Bose–Hubbard model on the honeycomb bilayer at fixed chemical potential: moment bootstrap

Each site of the infinite honeycomb bilayer (one layer directly above the other) holds any number of bosons, n = b†b. A site has 3 in-plane bonds and 1 interlayer bond.
H = −Σ_in-plane (b_i†b_j + h.c.) − Σ_interlayer (b_i†b_j + h.c.) + 10 Σ n_i(n_i − 1) − 7 Σ n_i.
Bound e, the lowest energy per site over all particle numbers.

Bounds and proved ranges are rounded outwards (lower ends down, upper ends up). Gaps come from the rounded bounds.

For a first lower bound, dropping (b_i − b_j)†(b_i − b_j) ≥ 0 from every bond leaves 10n(n − 1) − 11n on each site. For n = 0, 1, 2, … this convex function starts 0, −11, −2, 27, so e ≥ −11.

Trial states give the upper bounds −7.075 from a mean-field product with ⟨n⟩ = 0.98 and |⟨b⟩| = 0.47; −7.217 from a product of clusters of 4 sites. A pair gas starts from n = 1 everywhere, with energy −7. Exciting a bond to the normalized first-order correction to its two sites costs Δ = 20, with matrix element τ = 2 on in-plane and interlayer bonds. Let ψ be the square root of a distribution that excites disjoint bonds with weight y² each, y = 0.094. As ψ ≥ 0 and no off-diagonal element of H is positive, other hops can be dropped, and a bond that is excited with probability w adds at most w(Δ − 2τ/y). The monomer–dimer recursion gives w ≥ 0.008326. With 3/2 and 1/2 bonds per site that adds at most −0.375, so e ≤ −7.375.

The bootstrap works with the moments of a large periodic lattice's ground state, which stays a ground state when averaged over the space group, complex conjugation and the global phase. Let 1 be a neighbour of site 0 across an in-plane bond and 2 be a neighbour across an interlayer bond, and average over the choices. Then
e = −7⟨n⟩ + 10⟨b†²b²⟩ − 3⟨b₀†b₁⟩ − ⟨b₀†b₂⟩.
Minimizing this under constraints that the ground state obeys gives a lower bound. For any operators O, the matrix ⟨O†O′⟩ is positive (positivity), and ⟨[H, O]⟩ = 0 (stationarity). As no O can lower the energy, the matrix G(O, O′) = ½⟨O†[H, O′] + O′†[H, O]⟩ is positive too (stability). For example,
G(b, b) = 7⟨n⟩ − 20⟨b†²b²⟩ + 3⟨b₀†b₁⟩ + ⟨b₀†b₂⟩
G(b†, b†) = −7 + 33⟨n⟩ + 20⟨b†²b²⟩ − 3⟨b₀†b₁⟩ − ⟨b₀†b₂⟩
G(n, n) = 3⟨b₀†b₁⟩ + ⟨b₀†b₂⟩
G(b², b²) = −6⟨b†²b²⟩ − 40⟨b†³b³⟩ + 6⟨b₀†²b₀b₁⟩ + 2⟨b₀†²b₀b₂⟩
G(b†b², b†b²) = −13⟨b†²b²⟩ − 53⟨b†³b³⟩ − 20⟨b†⁴b⁴⟩ + 6⟨b₀†²b₀b₁⟩ + 2⟨b₀†²b₀b₂⟩ + 3⟨b₀†³b₀²b₁⟩ + ⟨b₀†³b₀²b₂⟩
G(b†², b†²) = 12 + 264⟨n⟩ + 246⟨b†²b²⟩ + 40⟨b†³b³⟩ − 12⟨b₀†b₁⟩ − 4⟨b₀†b₂⟩ − 6⟨b₀†²b₀b₁⟩ − 2⟨b₀†²b₀b₂⟩
G(b, b†b²) = −13⟨b†²b²⟩ − 20⟨b†³b³⟩ + 3⟨b₀†²b₀b₁⟩ + ⟨b₀†²b₀b₂⟩

The first rung is positivity for the operators 1, b₀², b₀³, and b, b† and n on site 0 and its 4 neighbours. Later rungs add stationarity and stability, which grow with the moments in use, and these groups of operators with their adjoints (not counting any that the first rung has):
hops (8 operators): b_i†b_j, n_j on bonds at site 0
far (48 operators): b within three steps
two-step (30 operators): b_i†b_k for two-step paths that contain site 0
cubics (42 operators): b_i, n_i b_i, n_i b_j, b_i†b_j² on the hops' bonds
pairs (17 operators): b_i², b_i b_j there
quartics (25 operators): b_i†²b_i², b_i†²b_i b_j, n_i n_j there
integers: ⟨O†(n₀ − m)(n₀ − m − 1)O′⟩ is positive, for m = 0…3 and O of degree 2 or less
Each dual certificate is checked in interval arithmetic. Its residual is controlled by a priori bounds ⟨b†ᵏbᵏ⟩ ≤ 1.6, 0.86, 0.29, 0.16, … for k = 1, 2, …, which follow from G(bᵏ, bᵏ) ≥ 0.

Each row keeps the earlier constraints. Where there was a choice, the first column shows the gap that each candidate would leave, and the best was taken. Gaps to −7.375 are relative to the size of the best trial state's retained hopping energy, which is 0.709.
gap if added | added | moments | largest matrix | e ≥ | gap | seconds (other candidates excluded)
– | first rung | 11 | 6 | −11.026 | 515% | 0.03
– | stationarity and stability | 18 | 6 | −11.026 | 515% | 0.03
hops 99%, far 515%, two-step 303%, cubics 94%, pairs 515%, quartics 455%, integers 511% | cubics | 76 | 26 | −8.043 | 94% | 0.06
hops 60%, far 82%, two-step 74%, pairs 85%, quartics 62%, integers 59% | integers | 108 | 26 | −7.793 | 59% | 0.1
hops 50%, far 33%, two-step 56%, pairs 59%, quartics 56% | far | 216 | 50 | −7.608 | 33% | 0.5
hops 30%, two-step 33%, pairs 31%, quartics 31% | hops | 244 | 50 | −7.591 | 30% | 0.8
two-step 26%, pairs 30%*, quartics 23% | quartics | 811 | 50 | −7.541 | 23% | 2
two-step 18%, pairs 23% | two-step | 871 | 69 | −7.503 | 18% | 4
– | pairs | 871 | 69 | −7.503 | 18% | 4
The last rung has 104 stationarity equations. Its gap is 68% without stability, 32% without cubics, 29% without far, 26%* without quartics, 26% without hops, 23% without two-step and still 18% without any one of stationarity, integers or pairs. An asterisk means that the solver stalled short of the optimum, and the entry is the best that was certified with those constraints or some of them.

Some optimal moments of the first and last rungs follow. They are uncertified, and quantities at an optimum use their unrounded values. Extremizing a moment on the last rung, with the energy held below the best trial state's, proves a range for it. A dash marks a first-rung moment that isn't in e, or a range that wasn't calculated.
moment | first rung | last rung | proved range
⟨n⟩ | 1.050 | 0.992 | 0.941 to 1.033
⟨b†²b²⟩ | 0.053 | 0.075 | 0.031 to 0.126
⟨b₀†b₁⟩ | 1.05 | 0.33 | 0.16 to 0.43
⟨b₀†b₂⟩ | 1.050 | 0.333 | –
⟨n₀n₁⟩ | – | 0.968 | –
⟨b†³b³⟩ | – | 0.002 | –
At the last optimum, G(b, b†b²)² ≤ G(b, b) G(b†b², b†b²) reads 0.316² ≤ 6.75 × 0.350. The bounds leave open whether the density is exactly 1. In all, −7.503 ≤ e ≤ −7.375. Fitted to the last rung's moments, the operator A ≈ b₀ + 8.49n₀b₀ − 0.96 Σ_in-plane b_j − 0.92 Σ_interlayer b_j + 0.066n₀ Σ_in-plane b_j + 0.035n₀ Σ_interlayer b_j − 0.6 Σ_in-plane n_j b_j − 0.56 Σ_interlayer n_j b_j has ⟨A†A⟩ = 0.019 before rounding, against 0.99 for its first term alone, so its square is a nearly tight constraint.

With stationarity, stability, cubics, integers and far added, at other chemical potentials:
coefficient of Σ n | e ≥ | trial state's e | ⟨n⟩
3 | −0.176 | −0.092 | 0.09 to 0.34
−2 | −2.95 | −2.64 | 0.63 to 0.98
−12 | −12.88 | −12.37 | 0.98 to 1.29
−17 | −19.48 | −18.51 | 1.16 to 1.70